The one-dimensional soft-Coulomb model of He–H–H

Four electrons on a continuous line repel by w(r) = 1/√(r² + 1), in atomic units. Fixed nuclei of charges 2, 1 and 1 at x = −3, 0 and 3 attract each with v(x) = −2/√((x + 3)² + 1) − 1/√(x² + 1) − 1/√((x − 3)² + 1). E is the lowest singlet. Nuclear repulsion is not included.

Bounds, including those on v and orbital energies, are rounded outwards (lower ones down, upper ones up). Gaps come from the printed numbers.

Cutting the line at ±14 with Neumann conditions can only lower E, and v ≥ −0.312 outside. With one, two, three or four electrons out there, their repulsion dropped and the rest bounded as below, the energy is at least −4.382 − 0.312 = −4.694, −3.421 − 2 × 0.312 = −4.045, −2.019 − 3 × 0.312 = −2.955 or −4 × 0.312 = −1.248. So a lower bound for |x| < 14 holds on the whole line, up to −4.694.

At the nuclei, v(−3) = −2 − 1/√10 − 1/√37 = −2.481, v(0) = −2/√10 − 1 − 1/√10 = −1.949 and v(3) = −2/√37 − 1/√10 − 1 = −1.645. Inside the cuts, orbitals 1 to 6 have energies of at least −2.019, −1.637, −1.345, −1.089, −0.805, −0.615. Dropping w gives E ≥ −2 × 2.019 − 2 × 1.637 = −7.312.

A preliminary trial state gives E ≤ −4.88. Bazley's inequality w ≥ P[P(w + c)⁻¹P]⁻¹P − c holds for any projection P and shift c > 0. If P keeps the orbital products with energy under the cutoff −4.88 + 6c, all others stay at or above −4.88, and a finite matrix gives the bound. Projected singly, the pairs in the orbitals (1,1,2,2), even or odd under exchange, would trade means for harmonic means:
pair | number | ⟨w⟩ | 1/⟨1/(w + 0.02)⟩ − 0.02
(1,1) even | 1 | 0.712 | 0.626
(1,2) odd | 3 | 0.434 − 0.077 ≈ 0.357 | 0.310
(1,2) even | 1 | 0.434 + 0.077 ≈ 0.511 | 0.388
(2,2) even | 1 | 0.573 | 0.430
First order is about −7.312 + 0.712 + 3 × 0.357 + 0.511 + 0.573 ≈ −4.445. The cutoff −4.76 keeps 172 singlets and gives −4.900. The best trial state's main configurations in the first eight orbitals have these uncertified weights.
orbitals | energy | in that matrix's lowest state | in the best trial state
(1,1,2,3) | −2 × 2.019 − 1.637 − 1.345 = −7.020 | 0.4263 | 0.4243
(1,1,2,2) | −2 × 2.019 − 2 × 1.637 = −7.312 | 0.3486 | 0.3460
(1,1,2,4) | −2 × 2.019 − 1.637 − 1.089 = −6.764 | 0.1148 | 0.1143
(1,2,2,3) | −2.019 − 2 × 1.637 − 1.345 = −6.638 | 0.0272 | 0.0255
(1,1,2,5) | −2 × 2.019 − 1.637 − 0.805 = −6.480 | 0.0176 | 0.0167
(1,2,3,4) | −2.019 − 1.637 − 1.345 − 1.089 = −6.090 | 0.0133 | 0.0138
(1,1,2,6) | −2 × 2.019 − 1.637 − 0.615 = −6.290 | 0.0103 | 0.0103
all others | – | 0.0419 | 0.0491

Rayleigh–Ritz with walls at ±14 gives upper bounds, and gaps are relative to w's effect, 2.43.
c | cutoff | Neumann states | lower | upper | gap | time
0.02 | −4.76 | 172 | −4.900 | −4.882 | 0.74% | 0.26 s
0.15 | −3.98 | 500 | −4.8910 | −4.8842 | 0.28% | 0.49 s
0.3 | −3.08 | 1349 | −4.8879 | −4.8850 | 0.12% | 2.2 s
So −4.8879 ≤ E ≤ −4.8850. Removing electrons in turn (the least spin is lowest, by Lieb–Mattis) leaves [He–H–H]⁺ in [−4.3810, −4.3791], costing 0.5040 to 0.5088, then [He–H–H]²⁺ in [−3.42004, −3.42003], costing 0.95906 to 0.96097, then [He–H–H]³⁺ in [−2.01900, −2.01899], costing 1.40103 to 1.40105.

Moving the three nuclei gives:
spacings | nuclear repulsion | that plus E
2, 2 | 3w(2) + 2w(4) = 1.8267 | [−3.6197, −3.6140]
2.5, 2.5 | 3w(2.5) + 2w(5) = 1.5064 | [−3.6292, −3.6241]
3, 3 | 3w(3) + 2w(6) = 1.27748 | [−3.6105, −3.6075]
3.5, 3.5 | 3w(3.5) + 2w(7) = 1.1070 | [−3.5961, −3.5893]
4.5, 4.5 | 3w(4.5) + 2w(9) = 0.8717 | [−3.5818, −3.5743]
So along this path the total has a local minimum between (2, 2) and (3, 3).